Delsarte–Yudin bounds for 76 pure states on ℂP³ with the Riesz repulsion 1/r^(3/2)

N = 76 pure states of a system with 4 levels act as classical particles. Unit vectors x and y have the distance r = √(1 − |⟨x,y⟩|²). The energy E sums 1/r^(3/2) over all 2850 pairs, and E₀ is its minimum.

Bounds are rounded outwards (lower ones down, upper ones up). Gaps come from the printed bounds.

With t = |⟨x,y⟩|², a pair has f(t) = 1/(1 − t)^(3/4). The zonal polynomials of ℂP³ are P₁ = (4t − 1)/3, P₂ = (15t² − 10t + 1)/6, P₃ = (56t³ − 63t² + 18t − 1)/10, P₄ = (210t⁴ − 336t³ + 168t² − 28t + 1)/15, … By the addition theorem, each structure factor S_k = 1 + (1/38) Σ_pairs P_k(t) is a sum of squares. For h = Σ c_k P_k,
E = 2888 c₀ − 38 h(1) + Σ_pairs (f − h) + 38 Σ_(k≥1) c_k S_k,
so E₀ ≥ 2888 c₀ − 38 h(1) if h ≤ f and c₁, c₂, … ≥ 0.

Where should h touch f? The uniform moments are ⟨t^j⟩ = 1/4, 1/10, 1/20, 1/35, … If S₁ to S_m vanished, a particle's 75 partners would have Σ t^j = 76⟨t^j⟩ − 1 = 18, 33/5, 14/5, 41/35, … up to j = m. Rule m, the Gauss or Radau quadrature for these sums, puts w partners at each root t of a polynomial. As f's derivatives are nonnegative, its Hermite interpolant there is an h ≤ f. Each has c_k ≥ 0, and proves E₀ ≥ 38 Σ w f. The last column is the rule's own 1 + Σ w P_(m+1)(t), which no real configuration can make negative. All entries are calculated from the unrounded t and w.
m | polynomial | t (w) | f(t) | lower bound | S_(m+1)
1 | 25t − 6 | 6/25 (75) | 1.229 | 3501 | −5.7
2 | t(30t − 11) | 0 (25.91), 11/30 (49.09) | 1.000, 1.409 | 3612.1 | −2.1
3 | 75t² − 40t + 3 | 0.090 (43.17), 0.443 (31.83) | 1.074, 1.551 | 3637.22 | 0.81
At m = 4, the rule has a root outside (0, 1). Rule 3 has S₅ = 2.5, S₆ = −0.042, S₇ = 0.96, S₈ = 1.4, S₉ = 0.86.

For an explicit h of degree 3, round the nodes to 0.1, 0.1, 0.45, 0.45 (doubled where h is tangent). Calculated unrounded and shown to 5 decimals, f's divided differences are
order 0: 1.08223, 1.08223, 1.56577, 1.56577
order 1: 0.90186, 1.38155, 2.13514
order 2: 1.37057, 2.15311
order 3: 2.23583
h = 1.08223 + 0.90186(t − 0.1) + 1.37057(t − 0.1)² + 2.23583(t − 0.1)²(t − 0.45)
= 0.99569 + 0.85133t − 0.08273t² + 2.23583t³
= 1.31204 + 1.31579 P₁ + 0.97303 P₂ + 0.39926 P₃.
Here f − h = (t − 0.1)²(t − 0.45)² f⁽⁴⁾(ξ)/24 ≥ 0, h(1) = 4.00012 and E₀ ≥ 3637.1.

Rule 3 violates S₆ ≥ 0. Linear programs go further, with h ≤ f proved in interval arithmetic.
degree | k > 3 held at S_k ≈ 0 | nearest shells t (w) with w ≥ 0.01, uncertified | lower bound | next S_k ≤ −0.002 (k ≤ 16) | seconds
6 | 6 | 0 (0.49), 0.092 (42.8), 0.444 (31.72) | 3637.28 | – | 0.03

The best of 671 numerical descents has, numerically, 76 inequivalent sites, with t from 0.0002 to 0.560. Its verified energy gives 3637.28 ≤ E₀ ≤ 3640.58. Random positions average 3800.0, so the correlation energy (the amount that the upper bound saves) is 159.4. Relative to the correlation energy, the gap is 88% at degree 1, 18% at 2, 2.1% at 3 and 2.1% at 6.

Of the remaining gap of 3.30, Σ (f − h) supplies 64.0% (all shares are uncertified, and from unrounded values). Here the trial's pairs are assigned to the relaxed optimum's nearest shell in t:
r | partners, relaxed | partners, trial | share of gap
0.746 | 31.7 | 30.66 | 47.4%
0.953 | 42.8 | 36.03 | 15.3%
1.000 | 0.49 | 8.32 | 1.3%
The S_k supply 36.0%. Forbidding P_k at degree 6 adds the last column to the relative gap. A 0 means zero within the solvers' tolerance.
k | c_k | relaxed S_k | trial S_k | share of gap | loss
1 | 1.30 | 0 | 2.6×10⁻⁵ | under 0.1% | 407%
2 | 0.948 | 0 | 0.00084 | 0.9% | 79%
3 | 0.362 | 0 | 0.015 | 6.3% | 14%
4 | 0 | 0.82 | 1.2 | 0% | 0
5 | 0 | 2.5 | 1.7 | 0% | 0
6 | 0.0384 | 0 | 0.65 | 28.8% | 0.038%

No slack term can exceed the gap, so a ground state has every r ≥ 0.27 (by interval bounds on the last f − h; the trial's least is 0.663) and S₁ ≤ 3.30/(38c₁) ≤ 0.067.